Lehmann's bounds on three ¹A₁ levels of BeH₃⁵⁺ (T shape, R = 1.25 bohr)

Two electrons move in the continuum around fixed nuclei: H(1), H(2) and H(3) are each a distance R from Be, with H(1) and H(2) opposite and H(3) at right angles to them, where R = 1.25. In atomic units Ĥ = h₁ + h₂ + 1/r₁₂, with h = −∇²/2 − 4/r_Be − 1/r_H(1) − 1/r_H(2) − 1/r_H(3). Energies omit the nuclear repulsion, 3·4/1.25 + 2·1/1.768 + 1/2.5 ≈ 11.131. The point group is C2v, with Be at (0, 0, −0.18), H(1) at (0, 1.25, −0.18), H(2) at (0, −1.25, −0.18) and H(3) at (0, 0, 1.07). In the sector ¹A₁ (totally symmetric), the levels are E₀ ≤ E₁ ≤ …, with each multiplet counted once. Enclose the lowest few together.

Energy bounds are rounded outwards (lower ones and ρ down, upper ones up), and certified gaps are rounded up. Heights above E₀ and their percentages come from the printed bounds.

The states of h below −1.16 are counted by the eigenvalues above 1 of its Birman–Schwinger kernel. Expanding that in 2024 Sturmians, with a bound on the rest, shows that eigenvalue number 31 is at most 0.953, so there are only 30: 13×a₁ + 7×b₂ + 7×b₁ + 3×a₂. Gaussian orbitals |i⟩ approximate those, and 3×b₂ + 6×a₁ + 3×b₁ + a₂ more allow for correlation. Bounds on their residuals prove h ≥ Σ eᵢ|i⟩⟨i| − 1.16(1 − P), where P projects on all 43. These are the main ones used below, with their radius about the centre of charge, their mean inverse distance from each kind of centre (which shows where they sit) and their e:

orbital | √⟨r²⟩ | ⟨1/r_Be⟩ | ⟨1/r_H(1)⟩ | ⟨1/r_H(3)⟩ | e
1a₁ | 0.465 | 4.00 | 0.80 | 0.81 | −10.408
2a₁ | 1.15 | 1.15 | 0.69 | 1.40 | −4.563
3a₁ | 1.38 | 1.12 | 0.86 | 0.57 | −3.994
4a₁ | 1.6 | 0.77 | 0.78 | 0.79 | −2.896
5a₁ | 1.8 | 0.70 | 0.55 | 0.72 | −2.435
6a₁ | 2.3 | 0.61 | 0.46 | 0.63 | −2.257
7a₁ | 2.7 | 0.59 | 0.46 | 0.35 | −2.016

Without repulsion a configuration has its bare energy, the sum of its e. A state with an electron outside P is only known to lie above −10.408 − 1.16 = −11.568, a ceiling on every bound from these orbitals. Bazley's projection restores part of the repulsion: by Cauchy–Schwarz, 1/r₁₂ is at least the operator that is (Q r₁₂ Q)⁻¹ on a set Q of configurations and 0 elsewhere, so that replacement lowers every level.

Alone in Q, a configuration is lifted by 1/⟨r₁₂⟩, which is less than its true ⟨1/r₁₂⟩, while the others stay at their bare energies. The lowest few are:

sector | configuration | bare | ⟨r₁₂⟩ | bare + 1/⟨r₁₂⟩ | ⟨1/r₁₂⟩
¹A₁ | (1a₁)² | −10.408 − 10.408 = −20.816 | 0.5475 | −18.99 | 2.50
¹A₁ | 1a₁ 2a₁ | −10.408 − 4.563 = −14.971 | 1.188 | −14.13 | 1.14
¹A₁ | 1a₁ 3a₁ | −10.408 − 3.994 = −14.402 | 1.273 | −13.62 | 1.08
¹A₁ | 1a₁ 4a₁ | −10.408 − 2.896 = −13.304 | 1.571 | −12.67 | 0.777
¹A₁ | 1a₁ 5a₁ | −10.408 − 2.435 = −12.843 | 1.789 | −12.28 | 0.700
¹A₁ | 1a₁ 6a₁ | −10.408 − 2.257 = −12.665 | 2.274 | −12.23 | 0.600
¹A₁ | 1a₁ 7a₁ | −10.408 − 2.016 = −12.424 | 2.503 | −12.02 | 0.570

That projection supplies a ρ ≤ Eₙ. Take the lowest n Ritz functions ψ of K correlated Gaussians, with upper bounds λ and residuals r = (Ĥ − λ)ψ. If their matrix of (Ĥ − x)(Ĥ − ρ) has k negative eigenvalues, then at least k levels lie between x and ρ, so Eₙ₋ₖ > x. That is Lehmann's bound. Even with half its kinetic energy, h is certified to stay above −19.8. So with T the electrons' kinetic energy and any s > 0, Ĥ + c ≥ (T + s)/2 for c = 39.6 + s/2. Dividing the product by Ĥ + c gives a weighted bound, in which (ρ + c)μ takes the place of ‖r‖² when x is near λ, for a certified μ ≥ 2⟨r|(T + s)⁻¹|r⟩. For comparison, "one by one" estimates the gap from applying that to single functions from the top down, each taking as its ρ the better of the result for the level above and Bazley's bound on it.

¹A₁ has 19·20/2 (a₁⊗a₁) + 10·11/2 (b₂⊗b₂) + 10·11/2 (b₁⊗b₁) + 4·5/2 (a₂⊗a₂) = 310 configurations. With Q made from the lowest orbitals:

orbitals | size of Q | E₀ ≥ | E₁ ≥ | E₂ ≥ | E₃ ≥
1 | 1 | −18.990 | −14.971 | −14.402 | −13.304
2 | 3 | −18.956 | −14.402 | −14.103 | −13.304
3 | 4 | −18.953 | −14.402 | −14.101 | −13.304
4 | 7 | −18.916 | −14.098 | −13.580 | −13.304
6 | 12 | −18.911 | −14.094 | −13.576 | −12.843
9 | 20 | −18.908 | −14.084 | −13.573 | −12.665
13 | 34 | −18.896 | −14.055 | −13.572 | −12.650
30 | 153 | −18.873 | −14.041 | −13.530 | −12.628
36 | 211 | −18.864 | −14.034 | −13.522 | −12.602
43 | 310 | −18.666 | −13.961 | −13.453 | −12.592

Take n = 3, ρ = −12.592, s = 10 and c = 44.6. In brackets is each Ritz value's gap to its weighted lower bound, with both rounded outwards:

K | λ₀ | λ₁ | λ₂ | seconds
12 | −18.422 (1.878) | −13.767 (5.258) | −13.274 (5.099) | 0.5
24 | −18.455 (0.186) | −13.882 (1.932) | −13.379 (1.793) | 1.3
48 | −18.466 (0.029) | −13.908 (0.250) | −13.407 (0.411) | 3.4
96 | −18.4685 (0.0038) | −13.912 (0.033) | −13.412 (0.051) | 10
192 | −18.46879 (0.00037) | −13.9129 (0.0043) | −13.4127 (0.0063) | 36
384 | −18.468820 (0.000066) | −13.91305 (0.00068) | −13.4127 (0.0012) | 140

At K = 384, the certified gaps compare with the estimates from the matrix's diagonal alone:

level | ‖r‖²/(ρ − λ) | unweighted gap | μ(ρ + c)/(ρ − λ) | weighted gap | one by one
E₀ | 1.52/5.876820 ≈ 0.26 | 0.27 | 1.19×10⁻⁵·32.008/5.876820 ≈ 6.5×10⁻⁵ | 0.000066 | 8.0×10⁻⁵
E₁ | 1.95/1.32105 ≈ 1.5 | 1.6 | 2.77×10⁻⁵·32.008/1.32105 ≈ 0.00067 | 0.00068 | 0.0017
E₂ | 1.38/0.8207 ≈ 1.7 | 1.6 | 2.69×10⁻⁵·32.008/0.8207 ≈ 0.0010 | 0.0012 | 0.0010

level | leading configurations (uncertified) | best enclosure | height above E₀
E₀ | (1a₁)² 98% | [−18.468886, −18.468820] | —
E₁ | 1a₁ 2a₁ 96% | [−13.91373, −13.91305] | [4.555090, 4.555836] (±0.0082%)
E₂ | 1a₁ 3a₁ 94% | [−13.4139, −13.4127] | [5.054920, 5.056186] (±0.013%)